Ground-state phase diagram of the hard-core lattice gas on the Cairo pentagonal lattice

The infinite Cairo pentagonal lattice has sites (0,0), (4,4) of type A and (1,−3), (−3,−1), (3,1), (−1,3) of type B, repeated with periods (8,0) and (0,8), with metric R² = x² + y². Each site has an occupation n = 0 or 1, and H = Σ V nᵢnⱼ − Σ μ nᵢ, counting each pair once, with couplings labelled by symmetry class. No two particles may form a pair of class 1 or 2.

class | R² | example | pairs per site
1 | 8 | (5,−1) to (3,1), B–B | 1/3
2 | 10 | (0,0) to (3,1), A–B | 4/3
3 | 20 | (3,1) to (−1,3), B–B | 4/3
4 | 26 | (0,0) to (1,5), A–B | 4/3

Bound the ground-state energy per site, E₀, for all real V₃, V₄, μ_A and μ_B.

With spatial averages θ = ⟨n⟩ and P = ⟨nᵢnⱼ⟩, the energy per site is E = −(1/3)μ_A θ_A − (2/3)μ_B θ_B + (4/3)V₃P₃ + (4/3)V₄P₄. An inequality that holds in every state of a small cluster can be averaged over all the cluster's symmetry images. That makes it a linear constraint on these moments in any configuration, periodic or not. Below, a, b, c, … are the values on a cluster's sites, in order, and brackets give the classes of their pairs.

On the pair a (0,0), b (1,5) [types AB; in class 4], L₁ = ⟨a(1−b)⟩ = θ_A − P₄ ≥ 0.
On the triangle a (3,1), b (−1,3), c (1,5) [types BBB; bc excluded; ab, ac in class 3], the integer N = b+c−a has ⟨N⟩ = θ_B and ⟨N²⟩ = 3θ_B − 4P₃, so N(N−1) ≥ 0 gives L₂ = θ_B − 2P₃ ≥ 0.
On (0,0), (3,1), (1,5) [types ABB; ab excluded; bc in 3; ac in 4], (a+b−c)(a+b−c−1) ≥ 0 gives L₃ = θ_B − P₃ − P₄ ≥ 0.
On a (0,0), b (5,−1), c (4,4), d (−1,3) [types ABAB; da excluded; ab, bc, cd in 4], one of a = b, b = c, c = d, d ≠ a must fail. Their failure rates obey 3(θ_A + θ_B − 2P₄) + (1 − θ_A − θ_B) ≥ 1, or L₄ = θ_A + θ_B − 3P₄ ≥ 0.
On a (0,0), b (3,1), c (−1,3), d (1,5) [types ABBB; ab, ac, cd excluded; bc, bd in 3; ad in 4], N = a+b+c+d has ⟨N⟩ = θ_A + 3θ_B and ⟨N²⟩ = θ_A + 3θ_B + 4P₃ + 2P₄, so (N−1)(N−2) ≥ 0 gives L₅ = 1 − θ_A − 3θ_B + 2P₃ + P₄ ≥ 0.
On a (−5,1), b (3,1), c (−1,3), d (1,5) [types BBBB; cd excluded; ac, bc, bd in 3; ad in a further class 7, with R² = 52; ab in a further class 9, with R² = 64], N = a+b+c+d has ⟨N⟩ = 4θ_B and ⟨N²⟩ = 4θ_B + 6P₃ + 2P₇ + 2P₉, so (N−1)(N−2) ≥ 0 gives 1 − 4θ_B + 3P₃ + P₇ + P₉ ≥ 0. On a (1,−3), b (0,0), c (−5,1), d (3,1) [types BABB; ab, bd excluded; ad in 3; bc in 4; ac in 7; cd in 9], N = a+b−c+d has ⟨N⟩ = θ_A + θ_B and ⟨N²⟩ = θ_A + 3θ_B + 2P₃ − 2P₄ − 2P₇ − 2P₉, so N(N−1) ≥ 0 gives θ_B + P₃ − P₄ − P₇ − P₉ ≥ 0. Adding these two cancels P₇ and P₉ and leaves L₆ = 1 − 3θ_B + 4P₃ − P₄ ≥ 0.
On a (0,−8), b (3,−7), c (7,−5), d (−4,−4), e (4,−4), f (1,−3), g (9,−3), k (−3,−1), l (5,−1), m (0,0), o (8,0), p (3,1), r (11,1), s (−1,3), t (7,3), u (4,4), v (12,4), w (1,5), β (5,7), γ (8,8) [types ABBAABBBBAABBBBAABBA], add these lines, whose means follow the arrows:
  3(e + m + o + u) → 12θ_A
  −4(l + p) → −8θ_B
  4(fl + fp + lt + pt) + 2(bf + cl + fk + gl + ps + pw + rt + tβ) → 32P₃
  −2(af + co + df + eg + mw + su + tv + tγ) − 3(ep + lm + lu + op) → −28P₄
  2(ad + vγ) − 2(em + ou) → 0, in a further class 5, with R² = 32
  2(cp + gp + ls + lw) − 2(bg + cr + kw + sβ) → 0, in class 7
  2(ac + ds + gv + wγ) − 2(et + fo + fu + mt) → 0, in a further class 8, with R² = 58
Over 15,436 allowed states the least sum is −4, so L₇ = 1 + 3θ_A − 2θ_B + 8P₃ − 7P₄ ≥ 0.

These, with the obvious P₃ ≥ 0 and P₄ ≥ 0, enclose a polytope with 11 vertices. As E is linear, its least value at a vertex bounds E₀ from below.

vertex | k with Lₖ = 0 | θ_A | θ_B | P₃ | P₄ | E
I | 2, 3, 5 | 1 | 0 | 0 | 0 | −μ_A/3
II | 1, 2, 5 | 0 | 1/2 | 1/4 | 0 | (V₃ − μ_B)/3
III | 1, 2, 3, 4 | 0 | 0 | 0 | 0 | 0
IV | 3, 4, 5, 6 | 1/2 | 1/4 | 0 | 1/4 | (2V₄ − μ_A − μ_B)/6
V | 1, 2, 3, 4, 5 | 1/4 | 1/2 | 1/4 | 1/4 | (4V₃ + 4V₄ − μ_A − 4μ_B)/12
VI | 1, 5, 6 | 0 | 1/3 | 0 | 0 | −2μ_B/9
VII | 1, 4, 7 | 1/8 | 1/4 | 0 | 1/8 | (4V₄ − μ_A − 4μ_B)/24
VIII | 1, 4, 5, 6 | 1/5 | 2/5 | 1/10 | 1/5 | (2V₃ + 4V₄ − μ_A − 4μ_B)/15
IX | 1, 6, 7 | 1/10 | 3/10 | 0 | 1/10 | (4V₄ − μ_A − 6μ_B)/30
X | 1, 4, 6, 7 | 1/6 | 1/3 | 1/24 | 1/6 | (V₃ + 4V₄ − μ_A − 4μ_B)/18
XI | 4, 6, 7 | 3/11 | 3/11 | 0 | 2/11 | (8V₄ − 3μ_A − 6μ_B)/33

Periodic structures realize these:
I: particles on type A and vacancies on type B.
II: particles only where y ≡ 1 mod 4 (6-site cell).
III: the empty lattice.
IV: particles only where x + y ≡ 0, 6, 10 mod 16 (12-site cell).
V: particles only at (1,−3), (5,−1), (−5,1), (−1,3), (4,4), with periods (8,8), (8,−8) (12-site cell).
VI: particles only where y ≡ 1 mod 6 (18-site cell).
VII: particles only at (5,−1), (−1,3), (4,4), (9,5), (3,9), with periods (16,0), (0,16) (24-site cell).
VIII: particles only where 4x + 3y ≡ 0, 3, 9, 17, 19, 20, 21, 23, 31, 37 mod 40 (30-site cell).
IX: particles only where 4x + 3y ≡ 0, 11, 17, 19, 21, 23, 29 mod 40 (30-site cell).
X: particles only where 3x − 5y ≡ 0, 10, 20, 22, 26, 28, 38 mod 48 (36-site cell).

No structure was found for XI, so the bounds do not meet everywhere. At μ_A = −1, μ_B = 2, V₃ = 2, V₄ = −1, for example, XI and IV give −17/33 ≤ E₀ ≤ −1/2, a gap of 1.8% of the range of the realized vertices' energies, −1/2 to 1/3. A realized vertex is a ground state wherever no adjacent vertex (in brackets) is lower, for example:
VIII: 2V₄ + 3μ_B ≥ 4V₃ + 3μ_A (IV), 12V₃ + 4V₄ ≥ μ_A + 4μ_B (V), 3μ_A + 2μ_B ≥ 6V₃ + 12V₄ (VI), μ_A + 4μ_B ≥ 7V₃ + 4V₄ (X).
IX: 3μ_A ≥ 12V₄ + 2μ_B (VI), 4V₄ + 4μ_B ≥ μ_A (VII), 5V₃ + 8V₄ ≥ 2μ_A + 2μ_B (X), 36V₄ + 6μ_B ≥ 19μ_A (XI).
X: μ_A + 4μ_B ≥ 4V₃ + 4V₄ (VII), 7V₃ + 4V₄ ≥ μ_A + 4μ_B (VIII), 2μ_A + 2μ_B ≥ 5V₃ + 8V₄ (IX), 4V₄ + 8μ_B ≥ 11V₃ + 7μ_A (XI).

The last table starts from the box in which each moment has its own range, and admits the Lₖ by cluster size. It counts the region's vertices and those that a structure realizes. The searches whose results were kept took 0.8 s.

inequalities | vertices | realized | relative volume
none | 16 | 2 | 534
up to 2 sites | 12 | 2 | 267
up to 3 sites | 9 | 2 | 47.3
up to 4 sites | 8 | 7 | 1.0002
up to 20 sites | 11 | 10 | 1.0000